Moment hierarchy for the spin-1 Heisenberg model on a five-coordinated tetragonal net, J = (1, 0.2, 1)

Spins 1 sit on an infinite five-coordinated tetragonal net. Its 3D cell has four sites (A1 to A4), and A2(0,1,1) is A2 shifted by (0,1,1) cells. Each cell's ten bonds form three symmetry classes:
class 1, J₁ = 1: A1–A2, A1–A2(0,1,1), A3–A4, A3–A4(−1,−1,0) (making chains)
class 2, J₂ = 0.2: A1–A2(0,0,1), A1–A2(1,1,1), A3–A4(0,−1,0), A3–A4(0,0,1) (making chains)
class 3, J₃ = 1: A1–A4(−1,0,0), A2–A3 (making dimers)
H = Σ J Sᵢ·Sⱼ counts each bond once, with ħ = 1. Bound the ground-state energy per site, e.

Bounds and proved ranges are rounded outwards (lower ends down, upper ends up), and a tiny safety margin can shift even round values. Gaps and percentages come from the printed numbers.

Let c₁, c₂, c₃ be the means of ⟨S·S⟩ over each class. Then e = c₁ + 0.2 c₂ + 0.5 c₃. Squares give a first bound. Their four-spin terms cancel by S×S = iS, and an unbonded pair is given its extreme S·S.
Let S be A1's spin, and L₁ the sum over A2, A2(0,1,1), L₂ the sum over A2(0,0,1), A2(1,1,1) and L₃ the spin of A4(−1,0,0). For U = −4.29 S − L₁ − 0.18 L₂ − L₃ + iS×(L₁ + 0.18 L₂ + L₃) and V = 4.29 + S·(L₁ + 0.18 L₂ + L₃),
  0 ≤ U†·U + V² = 55.2123 + 22.74 S·L₁ + 4.536 S·L₂ + 22.74 S·L₃ + 3L₁² + 1.08 L₁·L₂ + 6L₁·L₃ + 0.0972 L₂² + 1.08 L₂·L₃ + 3L₃².
On average S·L₁ = 2c₁, S·L₂ = 2c₂, S·L₃ = c₃, L₁² ≤ 6, L₁·L₂ ≤ 4, L₁·L₃ ≤ 2, L₂² ≤ 6, L₂·L₃ ≤ 2 and L₃² = 2, so 45.48 c₁ + 9.072 c₂ + 22.74 c₃ ≥ −98.2755.
Multiplying by 0.02199 gives e ≥ −2.16108 + R, with the remainder R = −0.00011 c₁ + 0.00051 c₂ − 0.00006 c₃ (rounded away from zero). Since c₁ ≤ 1, c₂ ≥ −2 and c₃ ≤ 1, R ≥ −0.00119. So e ≥ −2.1623.

Any state bounds e from above. These repeat a unit along the given cell vectors, perhaps with commuting or disjoint gates on top, so that interval arithmetic can evaluate them on the infinite lattice.
optimized unit | repeated by | e ≤
four unentangled spins | (1,0,0) (0,1,0) (0,0,1) | −1.7 + 10⁻⁶
four spins with 10 commuting gates exp(−iθSᶻSᶻ), one a bond, in local axes | (1,0,0) (0,1,0) (0,0,1) | −1.9438
two 10-site clusters | (2,1,0) (1,−1,1) (0,1,1) | −1.8675
one 10-site and one 6-site cluster joined by two 3-site and five 2-site gates | (2,1,1) (1,2,0) (0,1,1) | −1.9682

The matrix ⟨P†Q⟩ over any list of operators is positive semidefinite in every state. A ground state averaged over symmetries keeps its energy, so entries can be equated under translations and 16 point operations, and many vanish or coincide by spin symmetries and time reversal. Optimizing over the remaining entries, or moments, is a semidefinite program, whose dual certificate is verified in interval arithmetic. The list is centred on A1, with 1 included, and reach is the sum of an operator's sites' distances from the centre, in bonds. For example, with A1, A2, A2(0,0,1) as sites 0 to 2, the matrix's real part, summed over components, includes
P \ Q | S₀ | S₁ | S₂ | iS₀×S₁ | iS₀×S₂
S₀ | 2 | c₁ | c₂ | −c₁ | −c₂
S₁ | c₁ | 2 | ⟨S₁·S₂⟩ | c₁ | 0
S₂ | c₂ | ⟨S₁·S₂⟩ | 2 | 0 | c₂
iS₀×S₁ | −c₁ | c₁ | 0 | 4 − c₁ − ⟨(S₀·S₁)²⟩ | 2⟨S₁·S₂⟩ − Re⟨(S₀·S₁)(S₀·S₂)⟩
iS₀×S₂ | −c₂ | 0 | c₂ | 2⟨S₁·S₂⟩ − Re⟨(S₀·S₁)(S₀·S₂)⟩ | 4 − c₂ − ⟨(S₀·S₂)²⟩

rung | operators added (how many) | moments | e ≥ | relative gap to −1.9682 | uncertified c₁, c₂, c₃ | seconds
1 | Sᵢ to reach 1 (6) | 8 | −3.4001 | 73% | −2.00, −2.00, −2.00 | <0.1
2 | Sᵢ to reach 3 (73) | 109 | −3.4001 | 73% | −2.00, −2.00, −2.00 | <0.1
3 | Sᵢ·Sⱼ on bonds to reach 3 (25) | 182 | −3.4001 | 73% | −2.00, −2.00, −2.00 | 0.1
4 | Sᵢ×Sⱼ on bonds to reach 3 (25) | 312 | −2.0615 | 4.7% | −1.25, −0.90, −1.26 | 0.2
5 | rank-2 SᵢSⱼ on bonds to reach 3 (25) | 312 | −2.0615 | 4.7% | −1.25, −0.90, −1.26 | 0.2
6 | products of spins two steps apart to reach 2 (90) | 875 | −2.0174 | 2.5% | −1.23, −0.85, −1.23 | 0.9
7 | three-spin products to reach 2 (40) | 1081 | −2.0154 | 2.4% | −1.23, −0.86, −1.23 | 2
8 | Sᵢ to reach 4 (159); Sᵢ×Sⱼ on bonds to reach 5 (105); three-spin products to reach 3 (120) | 4342 | −2.0037 | 1.8% | −1.22, −0.85, −1.22 | 40
Rank 2 is the symmetric traceless part of the tensor product, and pairs two steps apart get all three products. Three-spin products live on connected triples, as Sᵢ(Sⱼ·Sₖ) and Sᵢ·(Sⱼ×Sₖ). The levels of a two-arm star require 2c₁ ≥ −3, but rungs 1, 2 and 3 have −4.00, −4.00 and −4.00. Rung 4 has −2.50.

Starting from rung 7's −2.0154, each group of operators is either dropped or extended by one shell, and the extensions' gains were used to choose rung 8:
operators | e ≥ if dropped | next reach (how many) | moments | e ≥ if extended
Sᵢ | −2.1383 | 4 (159) | 1919 | −2.0112
Sᵢ·Sⱼ on bonds | −2.0362 | 5 (105) | 1659 | −2.0153
Sᵢ×Sⱼ on bonds | −2.0859 | 5 (105) | 2218 | −2.0112
rank-2 SᵢSⱼ on bonds | −2.0154 | 5 (105) | 2796 | −2.0154
products of spins two steps apart | −2.0489 | not run | – | –
three-spin products | −2.0174 | 3 (120) | 2069 | −2.0138
Dropping Sᵢ costs most, 0.1229 or 260% of that rung's gap.

Rung 8 raises the −2.1623 worked out above to −2.0037, with a separate certificate that isn't printed. So −2.0037 ≤ e ≤ −1.9682, which is 0.2682 to 0.3037 below the unentangled state's −1.7. Quantum Monte Carlo on 864 sites at temperature 1/20 gives an uncertified −1.9810 ± 0.0004, 64% of the way from the lower bound to the upper. Minimizing and maximizing a mean under rung 7 and e ≤ −1.9682 bounds it too.
symmetry-averaged mean | rung 8, uncertified | best trial state | proved range
c₁ | −1.223 | −1.203 | −1.341 to −1.071
c₂ | −0.849 | −0.812 | −1.074 to −0.532
c₃ | −1.221 | −1.205 | −1.461 to −0.944
S·S on A1–A3 (2 steps) | 0.870 | not run | 0.695 to 0.968
S·S on A1–A1(1,0,0) (2 steps) | 0.797 | not run | 0.533 to 0.949
S·S on A1–A4(0,0,1) (3 steps) | −0.804 | not run | −1.162 to −0.276
S·S on A1–A4 (3 steps) | −0.827 | not run | not run
S·S on A1–A1(1,0,1) (4 steps) | 0.789 | not run | not run

At other values of J₃, rung 7 and a state with commuting gates, its repeating unit and angles chosen afresh for each row, give these bounds, beside the rung's uncertified means:
J₃ | e ≥ | e ≤ | relative gap | c₁ | c₂ | c₃ | S·S on A1–A3
0.25 | −1.6174 | −1.5488 | 4.4% | −1.35 | −0.81 | −0.84 | 0.76
0.5 | −1.7339 | −1.6694 | 3.9% | −1.31 | −0.85 | −1.01 | 0.83
0.75 | −1.8679 | −1.8016 | 3.7% | −1.27 | −0.86 | −1.13 | 0.87
1.25 | −2.1738 | −2.0947 | 3.8% | −1.19 | −0.84 | −1.31 | 0.87
1.5 | −2.3414 | −2.2530 | 3.9% | −1.15 | −0.82 | −1.37 | 0.86
2 | −2.6990 | −2.5871 | 4.3% | −1.06 | −0.77 | −1.48 | 0.83